Grand potential of free fermions on the medial trellis lattice with two types of bond at T = 1

The infinite medial trellis lattice has sites A to E in each cell (r₁,r₂). With a bare letter meaning cell 0, the bonds of type 1 are the translates of A–B, A–B(1,0), A–D(1,−1), A–E(0,−1), B–C, B–C(−1,0), C–D and C–E; those of type 2 are the translates of D–E and D–E(−1,0). Spinless fermions hop with the one-particle matrix h, whose elements are −2 on type 1 and −1 on type 2, at zero chemical potential. With Boltzmann's constant 1, bound W = −T ln 2 − Ω, where Ω is the grand potential per site.

Bounds are rounded outwards (lower ones down, upper ones up), and the gaps between them come from the printed numbers.

Over h's eigenvalues ε, Ω = ⟨ε⟩/2 − T⟨ln 2cosh(ε/2T)⟩. So W is the mean of g(x) = ln cosh((1/2)√x) over the spectrum of x = h². As a sum of T ln(1 + x/ν²) over Matsubara frequencies ν, g has derivatives of alternating sign. The largest absolute row sum of h is 8, so x ≤ 64.

Summing the squares in a row of hᵏ gives the diagonal of h²ᵏ.
At A and C, h²: 4×2² = 16; h⁴: 16² + 8² + 6×4² + 4×2² = 432; h⁶: 2×64² + 2×44² + 2×18² + 5×16² + 2×10² + 9×8² + 2×4² = 14800.
At B, h²: 4×2² = 16; h⁴: 16² + 2×8² + 8×4² = 512; h⁶: 4×64² + 6×16² + 8×8² + 8×4² = 18560.
At D and E, h²: 2×2² + 2×1² = 10; h⁴: 10² + 6×4² + 4×2² + 2×1² = 214; h⁶: 2×44² + 2×19² + 2×18² + 3×16² + 2×10² + 8×8² + 4×4² + 2×1² = 6788.

For k = 0, 1, …, the moments mₖ = ⟨xᵏ⟩ begin 1, 68/5, 1804/5, 61736/5, 2377868/5, 97835768/5, 4206756664/5, 186902381776/5. The means of (64 − x)xᵏ begin 252/5, 2548/5, 10744, 1573236/5, 54347784/5, 2054732488/5.

A Gauss, Radau or Lobatto rule replaces the spectrum by a few weighted nodes with the same moments up to order K, fixing none, one or both ends of x's range as nodes. The others are the roots of a polynomial that is orthogonal under the weight which vanishes at those ends. The rule integrates a Hermite interpolant of g, whose remainder has one sign, so rules with a node at 0 give lower bounds and the others upper bounds.
K = 1: Lobatto gives (63/80) g(0) + (17/80) g(64), so W ≥ 0.702.
   Gauss gives g(68/5), so W ≤ 1.176.
K = 2: Radau gives 0.4874 g(0) + 0.5126 g(451/17), so W ≥ 0.967.
   Radau gives 0.9353 g(91/9) + (157/2425) g(64) ≈ 0.877 + 0.214, so W ≤ 1.091.
K = 3: Lobatto gives 0.4098 g(0) + 0.5632 g(21.08) + 0.02697 g(64) ≈ 0 + 0.908 + 0.089, so W ≥ 0.997.
   Gauss, from the roots of 1099x² − 46502x + 235908, gives 0.74755 g(5.894) + 0.25245 g(36.42) ≈ 0.4525 + 0.5874, so W ≤ 1.040.
K = 4: Radau, from the roots of 58977x² − 3145205x + 29896261, gives 0.2810 g(0) + 0.554535 g(12.3786) + 0.16448 g(40.951) ≈ 0 + 0.6073 + 0.4125, so W ≥ 1.019.
   Radau, from the roots of 440321x² − 16223557x + 70172933, gives 0.6918 g(5.005) + 0.29818 g(31.839) + 0.01006 g(64) ≈ 0.3645 + 0.6356 + 0.0333, so W ≤ 1.034.

Gaps are relative to the last row's midpoint, W ≈ 1.03, and some odd K are skipped.
K | W ≥ | W ≤ | gap/W
5 | 1.0228 | 1.0281 | 0.51%
6 | 1.0249 | 1.0270 | 0.20%
7 | 1.02525 | 1.02598 | 0.071%
8 | 1.02550 | 1.02581 | 0.030%
10 | 1.025590 | 1.025635 | 0.0044%
12 | 1.0256045 | 1.0256116 | 0.00069%
14 | 1.0256067 | 1.0256079 | 0.00012%
15 | 1.02560691 | 1.02560737 | 4.5×10⁻⁵%
These rules and 20 exact moments took 0.2 s. The high-temperature series begins with about 1.7000 − 1.8792 + 4.2872 − 12.532 ≈ −8.424, with growing terms. At K = 8, knowing only x ≤ 128 gives W ≤ 1.02590, and having no ceiling W ≤ 1.02598, which multiply the gap by 1.3 and 1.5.

Now reverse the hopping's sign on the bond B–C and its translates.
At A, h²: 4×2² = 16; h⁴: 16² + 6×4² + 4×2² = 368; h⁶: 2×48² + 2×44² + 2×18² + 2×10² + 9×8² + 2×4² = 9936.
At B, h²: 4×2² = 16; h⁴: 16² + 8×4² = 384; h⁶: 4×48² + 16² + 6×8² + 8×4² = 9984.
At C, h²: 4×2² = 16; h⁴: 16² + 6×4² + 4×2² = 368; h⁶: 2×48² + 2×44² + 16² + 9×8² + 2×6² + 2×4² + 2×2² = 9424.
At D and E, h²: 2×2² + 2×1² = 10; h⁴: 10² + 6×4² + 4×2² + 2×1² = 214; h⁶: 2×44² + 2×19² + 18² + 16² + 10² + 7×8² + 6² + 4×4² + 2² + 2×1² = 5828.
The moments become 1, 68/5, 1548/5, 8200, 1161356/5, 34279928/5, …, first differing at m₂. With the same K for both models, it takes K = 4 to prove that this lowers Ω, by W ≥ 1.047 against the old bound, W ≤ 1.034.